Coupled CH₃ and GeH₃ tops in ethylgermane

In ethylgermane (SMILES C[CH2][GeH3]), top 1 is a CH₃ on C and top 2 a GeH₃ on C. Let φᵢ be top i's angle from the potential's minimum, right-handed about the bond that points out to it. With pᵢ = −i∂/∂φᵢ, yᵢ = 1 − cos 3φᵢ and sᵢ = sin 3φᵢ, the model on the torus is, in cm⁻¹,

H = 5.92p₁² + 3.62p₂² − 1.39p₁p₂ + 511y₁ + 244y₂ + 15y₁y₂ − 13s₁s₂.

The potential was fitted to MP2/def2-TZVP energies of relaxed structures (rms error 4 cm⁻¹), and the kinetic terms come from the moments of inertia; the rounded numbers define H. Each pᵢ is conserved modulo 3. Let E(σ₁,σ₂) be the lowest level with pᵢ ≡ σᵢ, and bound E(0,0), E(1,0), E(0,1), E(1,1) and E(1,−1) well enough to order them. All claims are about this model, not about experiment.

Bounds, including derived ones and the separated tops' levels, are rounded outwards (lower ones down, upper ones up), unless marked ≈. The percentage comes from the printed numbers.

First separate the tops, using −1.39p₁p₂ ≥ −0.695(p₁² + p₂²), 15y₁y₂ ≥ 0 and −13s₁s₂ ≥ −6.5(s₁² + s₂²). Then H ≥ h₁ + h₂, with h₁ = 5.225p₁² + 511y₁ − 6.5s₁² and h₂ = 2.925p₂² + 244y₂ − 6.5s₂². Plane waves with a bounded tail give their two lowest levels from below: h₁ has 105.399 and 310.176 for σ = 0, and 105.399 and 310.175 for σ = ±1; h₂ has 53.7 and 157.962 for σ = 0, and 53.7 and 157.96 for σ = ±1. The sum of the two tops' lowest levels bounds a sector's lowest level. The smaller sum with one top excited, β, bounds its next level.

sector | separable bound | β
(0,0) | 159.099 | 263.361
(1,0) | 159.099 | 263.361
(0,1) | 159.099 | 263.359
(1,1) | 159.099 | 263.359
(1,−1) | 159.099 | 263.359

Against the upper bound E(0,0) ≤ 174.129272 found below, this is 15.0 too low (8.6% of E(0,0), in 400 ms), whereas the product state closest to the last Ritz vector below gives E(0,0) ≤ 174.40, 0.27 higher. Switching on one coupling at a time (uncertified), −1.39p₁p₂ moves the level by −0.43 and leaves a slack of 12; 15y₁y₂ moves the level by 0.22 and leaves a slack of 0.22; −13s₁s₂ moves the level by −0.020 and leaves a slack of 2.6.

In waves with pᵢ = σᵢ + 3kᵢ, the diagonal is the kinetic energy plus 770, and the elements for a step in (p₁, p₂) are −263 for ±(3, 0), −129.5 for ±(0, 3), 7 for ±(3, 3) and 0.5 for ±(3, −3). Keep |kᵢ| ≤ M. The Ritz vector's mean and variance, evaluated exactly, go into Temple's inequality with β. In the table it first beats the separable bound at M = 3, where it is 174.830 − 719.33/(263.361 − 174.830) ≈ 166.70 for E(0,0). Differences between sectors are taken before the levels' bounds are rounded.

M | E(0,0) | E(1,0) − E(0,0) | E(0,1) − E(0,0) | E(1,1) − E(1,−1) | time
1 | no bound | no bound | no bound | no bound | –
2 | [95, 185] | [−98, 91] | [−92, 91] | [−102, 103] | 20 ms
3 | [166.7, 174.9] | [−11, 9] | [−9, 9] | [−11, 12] | 30 ms
4 | [173.77, 174.16] | [−0.59, 0.40] | [−0.41, 0.39] | [−0.7, 0.7] | 50 ms
5 | [174.1209, 174.1297] | [−0.017, 0.010] | [−0.010, 0.009] | [−0.018, 0.018] | 80 ms
6 | [174.12916, 174.12928] | [−0.00021, 0.00017] | [0.00005, 0.00029] | [−0.00027, 0.00027] | 100 ms
7 | [174.129270, 174.129272] | [4.54×10⁻⁵, 4.85×10⁻⁵] | [0.0001733, 0.0001751] | [−2.3×10⁻⁶, 2.3×10⁻⁶] | 200 ms
8 | [174.129271, 174.129272] | [4.7577×10⁻⁵, 4.7594×10⁻⁵] | [0.00017423, 0.00017425] | [−1.3×10⁻⁸, 1.2×10⁻⁸] | 200 ms
9 | [174.129271, 174.129272] | [4.7589×10⁻⁵, 4.7590×10⁻⁵] | [0.00017424, 0.00017425] | [−5.43×10⁻¹⁰, −4.60×10⁻¹⁰] | 300 ms
10 | [174.129271, 174.129272] | [4.7589×10⁻⁵, 4.7590×10⁻⁵] | [0.00017424, 0.00017425] | [−5.0199×10⁻¹⁰, −5.0179×10⁻¹⁰] | 500 ms

The sign of E(1,0) − E(0,0) is fixed at M = 7, the sign of E(0,1) − E(0,0) is fixed at M = 6 and the sign of E(1,1) − E(1,−1) is fixed at M = 9. The last row's bounds also put E(0,1) − E(1,0) in [0.00012665, 0.00012666] and E(1,1) − E(0,1) in [4.7588×10⁻⁵, 4.7589×10⁻⁵], so the order in ethylgermane is E(0,0) < E(1,0) < E(0,1) < E(1,1) < E(1,−1). The splitting E(1,0) − E(0,0) is 1.4266 to 1.4268 MHz. For independent tops the splittings would add; here the mean of E(1,±1) departs from that by an amount in [−4.06×10⁻¹⁰, −4.05×10⁻¹⁰]. Alone, and uncertified, −1.39p₁p₂ would make E(1,1) − E(1,−1) equal to −6.6×10⁻¹⁰, and −13s₁s₂ to 1.6×10⁻¹⁴.

Gaps and ratios use the printed bounds unless stated. Intermediate decimals and uncertified values are each rounded from full precision. The conclusions use the row M = 10.